Bounds from concavity in the Hubbard model on the distorted diamond chain at n = 1

Spin-½ electrons move on an infinite one-dimensional lattice with sites A, B and C in each cell. Each cell's bonds, with the far end's cell offset in brackets, are of two types:
  α (strong sides): A–B, C–A(1), with t = 1
  β (weak sides): A–C, B–A(1), with t = 0.7
Coordination numbers are 4 for A, and 2 for B and C.

  H = −Σ_bonds t T_ij + Σ_sites (U/2) q_i²,

with T_ij = Σ_σ (c†_iσ c_jσ + h.c.) and q_i = n_i − 1. Here U = 6. There is n = 1 electron per site, and e is the ground-state energy per site. Let x = 0.7 be the hopping on the β bonds. What do energy bounds at other values of x prove about w = ⟨∂H/∂x⟩ per site, in any ground state at x = 0.7?

Bounds on e and w are rounded outwards (lower ones down, upper ones up). Gaps come from the printed numbers.

Here w = −(2/3)⟨T_ij on β bonds⟩, averaged over equivalent terms. The ground state at x = 0.7 is a trial state at any other x, so e(x) ≤ e(0.7) + (x − 0.7)w. A lower bound at a larger x therefore limits w from below, and one at a smaller x from above.

Lower bounds come from Anderson's argument. In a symmetry-averaged state equivalent terms have equal means, so one cell of H has the same mean as any cluster operator h with the same total coefficient for each type of term. That mean is at least the lowest level of h over all particle numbers. The equivalent sites are B ~ C. The coefficients are optimized on the sites A0 B0 C0 A1, and then on A0 B0 C0 A1 B1 C1 A2, there with T_ij and S_i·S_j allowed on further pairs (S_i the spin at i), in 1 s a point. Sites are named by position, so B1 is site B of cell 1. Upper bounds are from matrix-product states of bond dimension up to 56. The gap between the two is given relative to the energy that the upper bound gains over uncorrelated sites, filled at random so as to minimize just the on-site terms. These have energy 0.

At x = 0.7, with sites numbered from 1 as listed, the coefficients on four sites round to
  h = −2(T_12 + T_34)/2 − 1.4(T_13 + T_24)/2 + 3(q_1² + q_4²)/2 + 6(q_2² + q_3²)/2.
With 0, 1, 2, … electrons the lowest levels are about 9.00, 4.89, 1.35, −0.39, −1.660, −0.39, 1.35, 4.89, 9.00. The proved minimum gives e ≥ −1.6602/3 = −0.5534.

At x = 1.4, the coefficients on four sites round to
  h = −2(T_12 + T_34)/2 − 2.8(T_13 + T_24)/2 + 3(q_1² + q_4²)/2 + 6(q_2² + q_3²)/2.
The levels are about 9.00, 4.24, 0.16, −1.64, −2.863, −1.64, 0.16, 4.24, 9.00. The proved minimum gives e ≥ −2.8633/3 ≥ −0.9545.

The table's other lower bounds, including all those on 7 sites, come from separate certificates that are not shown. Unless stated otherwise, what follows uses the better lower bound in each row.
x | lower bound, 4 sites | lower bound, 7 sites | upper bound | gap
0 | −0.5070 | −0.3023 | – | –
0.175 | −0.5089 | −0.3064 | – | –
0.35 | −0.5153 | −0.3198 | −0.3170 | 0.88%
0.525 | −0.5285 | −0.3453 | – | –
0.7 | −0.5534 | −0.3856 | −0.3715 | 3.8%
1.05 | −0.6833 | −0.5152 | – | –
1.4 | −0.9545 | −0.7058 | −0.6732 | 4.8%
2.1 | −1.6960 | −1.1937 | – | –
2.8 | −2.5322 | −1.7530 | – | –

The chords from x = 0.7 are:
  to 0: w ≤ (−0.3715 + 0.3023)/0.7 ≤ −0.098
  to 0.175: w ≤ (−0.3715 + 0.3064)/0.525 ≤ −0.124
  to 0.35: w ≤ (−0.3715 + 0.3198)/0.35 ≤ −0.147
  to 0.525: w ≤ (−0.3715 + 0.3453)/0.175 ≤ −0.149
  to 1.05: w ≥ (−0.5152 + 0.3715)/0.35 ≥ −0.411
  to 1.4: w ≥ (−0.7058 + 0.3715)/0.7 ≥ −0.478
  to 2.1: w ≥ (−1.1937 + 0.3715)/1.4 ≥ −0.588
  to 2.8: w ≥ (−1.7530 + 0.3715)/2.1 ≥ −0.658
So −0.411 ≤ w ≤ −0.149, from x = 1.05 and 0.525. The trial state has −0.235 (uncertified). With four sites the range is −0.833 to 0.194.

At x = 0.35 the best chords go to 0.525 and 0.175: w ≥ (−0.3453 + 0.3170)/0.175 ≥ −0.162 and w ≤ (−0.3170 + 0.3064)/0.175 ≤ −0.060, against −0.089 in the trial state.
At x = 1.4 the best chords go to 2.1 and 1.05: w ≥ (−1.1937 + 0.6732)/0.7 ≥ −0.744 and w ≤ (−0.6732 + 0.5152)/0.35 ≤ −0.451, against −0.601 in the trial state.
Thus w falls by at least 0.289 from x = 0.35 to 1.4. Concavity also fills in the table: e(0.875) is at least the average of −0.3856 and −0.5152, so at least −0.4504, and at most −0.3715 + 0.175 × (−0.149) ≤ −0.3975.